A moment hierarchy for spins 1 on a 15-site fragment of the kagome lattice

All 15 sites have spin s = 1. H = Σ J Sᵢ·Sⱼ over 21 bonds:
J = 1 on 1–2, 1–5, 2–3, 2–6, 3–4, 3–6, 4–7, 5–8, 6–9, 6–10, 7–11, 8–9, 8–12, 9–10, 9–12, 10–11, 10–13, 11–13, 12–14, 13–15, 14–15
It has 1.4×10⁷ states and 6 site symmetries. Enclose its ground-state energy E₀.

Bounds are rounded outwards (lower ones down, upper ones up). Gaps and percentages come from the printed bounds.

Luttinger–Tisza. The matrix J has det(x − J) = x(x + 2)³(x³ − 4x² + 2x + 2)(x⁴ − x³ − 4x² + 2x + 3)². Its lowest eigenvalue is −2 (3-fold), so J + μ ⪰ 0 for μ = 2. Then H + ½Σ μSᵢ² is a sum of squares, and E₀ ≥ −½Σ μ s(s+1) = −½(15×2×2) ≥ −30.000. With s² instead, unentangled states have ⟨H⟩ ≥ −15.000.

Or split H into solvable pieces and their symmetry images, and add up the minima. S(A) sums the spins on the sites A:
  0.5 S₁·S(2,5) ≥ −0.5×1×(2 + 1) = −1.5; likewise S₄·S(3,7), S₅·S(1,8), S₇·S(4,11), S₁₄·S(12,15) and S₁₅·S(13,14)
  0.5 S(2,3,6)² ≥ 0; likewise S(8,9,12)² and S(10,11,13)²
  0.5 S(6,9,10)² ≥ 0
  0.5 S₁·S₂ ≥ −0.5×1×(1 + 1) = −1; likewise S₃·S₄, S₅·S₈, S₇·S₁₁, S₁₂·S₁₄ and S₁₃·S₁₅
Pairs in several pieces get their full J: 2×0.5 = 1 on 1–2, 1–5 (and pairs equivalent by symmetry). Subtract the squares' s(s+1) terms, 6×2 = 12. So E₀ ≥ −6×1.5 − 6×1 − 12 = −27. Luttinger–Tisza's optimum would make 0.5 S₁·S(2,5) ≈ −2.00, below its minimum.

Singlets on 1–5, 3–4, 6–10, 7–11, 8–9, 12–14, 13–15 give E₀ ≤ −7×2 = −14.

Matrix-product states of spin 0 keeping 10, 30, 100 and 300 multiplets (4 s) certify E₀ ≤ −21.049, −21.175, −21.182 and −21.182. From below, minimize ⟨H⟩ over moments that obey ⟨O†O⟩ ≥ 0 for O in a growing span of operators, and two commutator conditions that any ground state meets. Quadratics are Sᵢ·Sⱼ, Sᵢ×Sⱼ and the symmetric traceless tensors SᵢᵃSⱼᵇ (also with i = j). Gaps are relative to the best trial energy, −21.182:
  the identity and the 15 spins, which is Luttinger–Tisza with the best μ (21 moments, <0.1 s): E₀ ≥ −30.000, gap 42%
  + quadratics on the 21 bonds (193 moments, <0.1 s): E₀ ≥ −22.610, gap 6.7%
  + quadratics on 51 pairs within distance 2 (576 moments, 0.5 s): E₀ ≥ −22.364, gap 5.6%
  + quadratics on all 105 pairs (987 moments, 2 s): E₀ ≥ −22.075, gap 4.2%
  + ⟨[H, Sᵢ·Sⱼ×Sₖ]⟩ = 0 (987 moments, 2 s): E₀ ≥ −22.025, gap 4.0%
  + ⟨[O†, [H, O]]⟩ ≥ 0 (987 moments, 6 s): E₀ ≥ −21.853, gap 3.2%
  + Sᵢ(Sⱼ·Sₖ) and Sᵢ·Sⱼ×Sₖ on connected sites (2562 moments, 16 s): E₀ ≥ −21.532, gap 1.7%
So −1.4355 ≤ E₀/15 ≤ −1.4121. Entanglement gains at least −15 + 21.182 = 6.182, and the enclosure's width, 0.35, is 5.7% of that.

The quadratics gain 7.925 in reaching −22.075. That bound falls to −22.502 (5% of the gain lost) without Sᵢ·Sⱼ, falls to −25.651 (45% of the gain lost) without Sᵢ×Sⱼ and falls to −22.201 (2% of the gain lost) without the tensors.

Uncertified mean ⟨Sᵢ·Sⱼ⟩ in the last relaxation (trial state in brackets), for 45 of the 105 pairs:
  distance 1: −1.457 (−1.482) on 6 pairs like 1–2, −1.396 (−1.351) on 3 pairs like 1–5, −0.639 (−0.512) on 3 pairs like 2–3, −0.741 (−0.756) on 6 pairs like 2–6, −0.745 (−0.724) on 3 pairs like 6–9
  distance 2: 0.400 (0.349) on 6 pairs like 1–3, 0.444 (0.458) on 6 pairs like 1–6
  distance 3: −0.346 (−0.333) on 3 pairs like 1–4
  distance 4: 0.265 (0.231) on 6 pairs like 1–7
  distance 5: −0.237 (−0.203) on 3 pairs like 1–15
The pieces' gap of 27% arises as the trial state's unrounded correlations give 0.5 S₁·S(2,5) ≈ −1.42 against −1.5, 0.5 S(2,3,6)² ≈ 0.98 against 0, 0.5 S(6,9,10)² ≈ 0.83 against 0 and 0.5 S₁·S₂ ≈ −0.74 against −1.

With ⟨H⟩ at most the trial energy, quadratics and commutators certify that in any ground state ⟨Sᵢ·Sⱼ⟩, averaged over the 3 pairs like 2–3, is in [−1.36, 0.256], which leaves its sign open. Likewise S(S+1) ≤ 4.7, so the total spin is at most 1.